Two electrons on a sphere around a magnetic monopole, between two solvable couplings

Two electrons on a sphere that is pierced evenly by two flux quanta have H = ½(π₁² + π₂²) + V, with V = 10/r along the chord r, for unit radius. For a radius of 10 bohr the energy is E/100 hartree. The π are kinetic momenta, every Landau level is kept, and there is no Zeeman term. E is the lowest level with total angular momentum 0, whose states are spatially symmetric.

Bounds are rounded outwards (lower ones down, upper ones up), and λ's fraction of the way between the solvable couplings is rounded down. Relative errors come from the printed numbers.

Write the state as f(r) times the free state in the lowest Landau level. On f, H = 1 + K + V, and means ⟨…⟩ have the weight r⁵ on [0, 2]. Here Krᵏ = ¼k(k + 6) rᵏ − k(k + 4) rᵏ⁻². With V = λ/r and ε = E − 1, f = Σcₖrᵏ needs k(k + 4)cₖ = λcₖ₋₁ + [¼(k − 2)(k + 4) − ε]cₖ₋₂, with c₀ = 1.

To end at degree 2 the series needs ε = 4, and then c₁ = (1/5)λ, c₂ = −1/3 + (1/60)λ² and c₃ = −(47/1260)λ + (1/1260)λ³. The largest zero of c₃, λ² = 47, λ ≈ 6.8556546, gives the nodeless ground state f ≈ 1 + 1.371r + 0.4500r².

To end at degree 3 the series needs ε = 27/4, and then c₁ = (1/5)λ, c₂ = −9/16 + (1/60)λ², c₃ = −(25/336)λ + (1/1260)λ³ and c₄ = 99/2048 − (101/26880)λ² + (1/40320)λ⁴. The largest zero of c₄, λ² = 303/4 + √3789, λ ≈ 11.717715, gives likewise f ≈ 1 + 2.344r + 1.726r² + 0.4051r³.

ε(λ) is concave, being a minimum of linear functions, and λ = 10 lies at least 0.64671 of the way from 6.8556546 to 11.717715, so ε ≥ 4 + 0.64671 × 11/4 ≥ 5.7784. The two exact states, used as trial states, give the tangents 4 + 3.1443454 × 0.5712033 ≤ 5.7961 and 27/4 − 1.717715 × 0.5607778 ≤ 5.7868, whose slopes are their means of 1/r.

At λ = 10 itself, take ε = 5.65, the best from a scan, and stop at degree 3, working with exact coefficients and rounding only for display:
f ≈ 1 + 2r + 1.1958r² + 0.19802r³
(K + V − 5.65)f ≈ 0.007034r² + 0.2178r³.
Both are positive, so Barta gives ε ≥ 5.65.
With 7.12 and degree 2:
f ≈ 1 + 2r + 1.0733r²
(K + V − 7.12)f ≈ −0.006667r − 3.349r².
Their signs differ everywhere, so the mean energy is lower and ε ≤ 7.12.

⟨Krᵏ⟩ = 0 and ⟨r⟩ = 12/7 give ⟨r²⟩ = 3, ⟨r³⟩ = 16/3, ⟨r⁴⟩ = 48/5, ⟨r⁵⟩ = 192/11 and ⟨r⁶⟩ = 32. So Barta's unrounded f has ⟨f²⟩ ≈ 85.508, mean 5.65 + 0.1341578 and variance 0.000388. The series ends at degree 4 with one change of sign at λ ≈ 8.408, where the second level is therefore at least 10, and it rises with λ, so Temple subtracts 0.000388/(10 − 5.7841578).

Against the estimate ε ≈ 5.78408479 from 14 powers:
method | ε | relative error
chord | ≥ 5.7784 | 0.098%
series of degree 3 | ≥ 5.65 | 2.3%
Temple | ≥ 5.784065 | 0.00034%
better tangent | ≤ 5.7868 | 0.047%
series of degree 2 | ≤ 7.12 | 23%
mean of Barta's f | ≤ 5.784158 | 0.0013%
Hence 6.784065 ≤ E ≤ 6.784158.